LiH³⁺ at a bond length of 0.4 in a magnetic field of 20: a moment bootstrap for the energy, and which identities to add

An electron moves around two fixed nuclei on the z axis: A, of charge 3, at z = −0.2, and B, of charge 1, at z = 0.2. Its distances are a from A, b from B and ρ from the axis. A magnetic field of strength 20 is parallel to z. In the symmetric gauge, and with spin left out, it adds 20²/8 times the squared distance from the axis. E is the lowest level with angular momentum 0 about the z axis. In atomic units, without the constant Coulomb energy between A and B,
  H = −∇²/2 + V, with V = −3/a − 1/b + 50ρ².
A large variational calculation gives E ≈ −2.1257 (computed), and the continuum starts at 10. The task is to prove a lower bound without a basis set.

Use the prolate spheroidal coordinates λ = 5(a + b)/2 and μ = 5(a − b)/2, and let p = λ² − μ², so that λ ≥ 1, −1 ≤ μ ≤ 1 and V = 2(1 − μ²)(λ² − 1) − 20λ/p + 10μ/p. The lowest state is unique and has no nodes, so it is a function of λ and μ. With Δ = ∇²,
  |∇λ|² = 25(λ² − 1)/p, |∇μ|² = 25(1 − μ²)/p, ∇λ·∇μ = 0, Δλ = 50λ/p, Δμ = −50μ/p.

Let ψ be the lowest state, ⟨X⟩ the mean of X with weight |ψ|², and g = ∇ ln ψ. For any function f, ⟨f(H − E)⟩ = 0, which after integrating by parts reads
  ⟨f|g|²/2 + f(V − E) − Δf/4⟩ = 0.
For any vector field Y, integrating by parts gives
  ⟨Y·g + div Y/2⟩ = 0,
where div(h∇v) = ∇h·∇v + hΔv. Here Y and ∇f must stay bounded near the charges, have no jumps, and grow at most like a power, so that no boundary term is left. The bootstrap keeps a few of these identities, forgets that they come from a wave function, and allows any probability distribution of the configuration and of g that satisfies them. The bound is the lowest energy of any allowed distribution. An identity that this distribution already satisfies can't improve it alone. One that it violates may not either, if other distributions tie with it. To prove a bound, add the identities with multipliers, so that f and Y become sums. Completing the square in g gives
  ⟨f(V − E) − Δf/4 + div Y/2 − |Y|²/(2f)⟩ ≤ 0, provided that f ≥ 0.
So if the function in these brackets is nowhere negative with E₀ in place of E, then (E − E₀)⟨f⟩ ≥ 0, and E ≥ E₀. “Proved” means that this was verified rigorously for all configurations by Bernstein subdivision. Proved bounds are rounded down, and the gaps and their percentages come from the bounds and E as printed. Limits are for ε → 0⁺, and a vanishing probability can still add to a mean that is large there. The distributions are rounded, so they meet even the kept identities only to within about 3% of their terms.

Each round scans a list of 29 simple identities for single additions, taking each f with its matching Y. It also looks for groups, by adding all the identities up to some degree and, if they gain, dropping the least useful in turn. It sets aside additions that gain too little, are numerically doubtful, or would bring more than 6 new identities or 17 in all. Of the rest it keeps the one with the largest estimate of ln(old gap/new gap)/(n + 1), even if another has a better bound. Here n is the number of identities added, and the gap is to the computed E. Any other additions shown are picked afterwards, and only if their bounds are worse and don't nearly tie. The tests on the distributions also come afterwards, and play no part in the choice.

Start with (1) and (2):
  (1) f = 1: ⟨|g|²⟩/2 + 2⟨(1 − μ²)(λ² − 1)⟩ − 20⟨λ/p⟩ + 10⟨μ/p⟩ − E = 0.
  (2) Y = ∇λ: ⟨∇λ·g⟩ + 25⟨λ/p⟩ = 0.
With f = 1 and Y = 1.2∇λ, E ≥ −18 is proved, which leaves a gap of 16 to the computed E.
The allowed distribution with the lowest energy is about this one (computed), which no wave function has:
  probability 1 at λ = 1/ε + 1, μ = 1 (far away, on the axis, on the side of B), with g = −1.2∇λ
  probability 2.4ε at λ = 1, μ = ε − 1 (at A), with g = −1.2∇λ

Round 1. Some of the candidate identities, tested on this distribution with E = −18:
  (3) Y = λ²μ∇μ: ⟨λ²μ∇μ·g⟩ + 25⟨λ²/p⟩/2 − 75⟨λ²μ²/p⟩/2 = 0.
    Here the left side is 0 + 27.5 − 82.5 ≈ −55.0.
  (4) Y = ∇μ: ⟨∇μ·g⟩ − 25⟨μ/p⟩ = 0.
    Here the left side is 0 + 30.0 ≈ 30.0.
  (5) Y = λ∇μ: ⟨λ∇μ·g⟩ − 25⟨λμ/p⟩ = 0.
    Here the left side is 0 + 30.0 ≈ 30.0.
  (6) Y = μ∇λ: ⟨μ∇λ·g⟩ + 25⟨λμ/p⟩ = 0.
    Here the left side is −30.0 − 30.0 ≈ −60.0.
Adding identities to those kept so far would give (computed):
  (3): E ≥ −6.2
  (4): E ≥ −8.0
  (5): E ≥ −10.7
  (6): no gain (meaning under about 1% of what is left to gain)
Keep (3). With f = 1 and Y = 0.98∇λ − 0.24λ²μ∇μ, E ≥ −6.3 is proved, which leaves a gap of 4.2.
The allowed distribution with the lowest energy is about this one (computed), which no wave function has:
  probability 1 at λ = 1.63, μ = −0.66 (0.19 from A), with g = −0.98∇λ − 0.421∇μ

Round 2. Some of the candidate identities, tested on this distribution with E = −6.3:
  (4) as above.
    Here the left side is −2.67 + 7.43 ≈ 4.76.
  (7) Y = μ∇μ: ⟨μ∇μ·g⟩ + 25⟨1/p⟩/2 − 75⟨μ²/p⟩/2 = 0.
    Here the left side is 1.77 + 5.63 − 7.35 ≈ 0.05.
  (5) as above.
    Here the left side is −4.4 + 12.1 ≈ 7.7.
  (8) f = λ: ⟨λ|g|²⟩/2 − 25⟨λ/p⟩/2 − 20⟨λ²/p⟩ + 2⟨λ(1 − μ²)(λ² − 1)⟩ + 10⟨λμ/p⟩ − E⟨λ⟩ = 0.
    Here the left side is 15.5 − 9.2 − 23.9 + 3.0 − 4.8 + 10.3 ≈ −9.1.
  (9) Y = λ∇λ: ⟨λ∇λ·g⟩ + 75⟨λ²/p⟩/2 − 25⟨1/p⟩/2 = 0.
    Here the left side is −29.8 + 44.9 − 5.6 ≈ 9.5.
Adding identities to those kept so far would give (computed):
  (4): E ≥ −5.0
  (4) and (7): E ≥ −4.4
  (7): no gain
  (5): E ≥ −5.1
  (8) and (9): no gain
Keep (4) and (7). With f = 1 and Y = 0.86∇λ + (0.44 + 0.2μ − 0.19λ²μ)∇μ, E ≥ −4.5 is proved, which leaves a gap of 2.4.
The allowed distribution with the lowest energy is about this one (computed), which no wave function has:
  probability 0.87 at λ = 1.68, μ = −0.6 (0.22 from A), with g = −0.86∇λ − 0.642∇μ
  probability 0.13 at λ = 500, μ = 1 (on the axis, 100 from B), with g = −0.86∇λ + 47500∇μ
  probability 0.14ε at λ = 1 + ε, μ = 1 (at B), with g = −0.86∇λ − 0.45∇μ

Round 3. Some of the candidate identities, tested on this distribution with E = −4.5:
  (5) as above.
    Here the left side is −6.10 + 7.15 ≈ 1.05.
  (8) as above.
    Here the left side is 613 − 8 − 24 + 3 − 3 + 299 ≈ 880.
  (10) Y = μ²∇λ: ⟨μ²∇λ·g⟩ + 25⟨λμ²/p⟩ = 0.
    Here the left side is −7.78 + 7.10 ≈ −0.68.
  (11) Y = μ²∇μ: ⟨μ²∇μ·g⟩ + 25⟨μ/p⟩ − 50⟨μ³/p⟩ = 0.
    Here the left side is −1.31 − 3.55 + 0.32 ≈ −4.54.
  (12) Y = λμ∇μ: ⟨λμ∇μ·g⟩ + 25⟨λ/p⟩/2 − 75⟨λμ²/p⟩/2 = 0.
    Here the left side is 3.7 + 8.3 − 10.6 ≈ 1.4.
  (13) f = λ²: ⟨λ²|g|²⟩/2 − 25⟨(λ² − 1)/p⟩/2 − 25⟨λ²/p⟩ − 20⟨λ³/p⟩ + 2⟨λ²(1 − μ²)(λ² − 1)⟩ + 10⟨λ²μ/p⟩ − E⟨λ²⟩ = 0.
    Here the left side is 300000 − 10 − 30 − 1000 + 6 − 4 + 146000 ≈ 445000.
  (6) as above.
    Here the left side is 5.51 − 7.15 ≈ −1.64.
Adding identities to those kept so far would give (computed):
  (5): E ≥ −4.35
  (8), (10), (11), (12) and (13): E ≥ −2.60
  (6): no gain
Keep (8), (10), (11), (12) and (13). Leaving one of them out would give, for example (computed):
  (8), (10), (11) and (12) alone: E ≥ −4.10
  (8), (10), (11) and (13) alone: E ≥ −3.53
With f = 1 − 0.252λ + 0.028λ² and Y = (0.632 − 0.27μ²)∇λ + (0.318 − 0.622μ + 0.6λμ − 0.06μ² − 0.2204λ²μ)∇μ, E ≥ −2.62 is proved, which leaves a gap of 0.49.
One more round was tried, but did not end in a better proved bound.

With 10 identities, the gap is 3.1% of the first one, and 4.1% of the binding energy.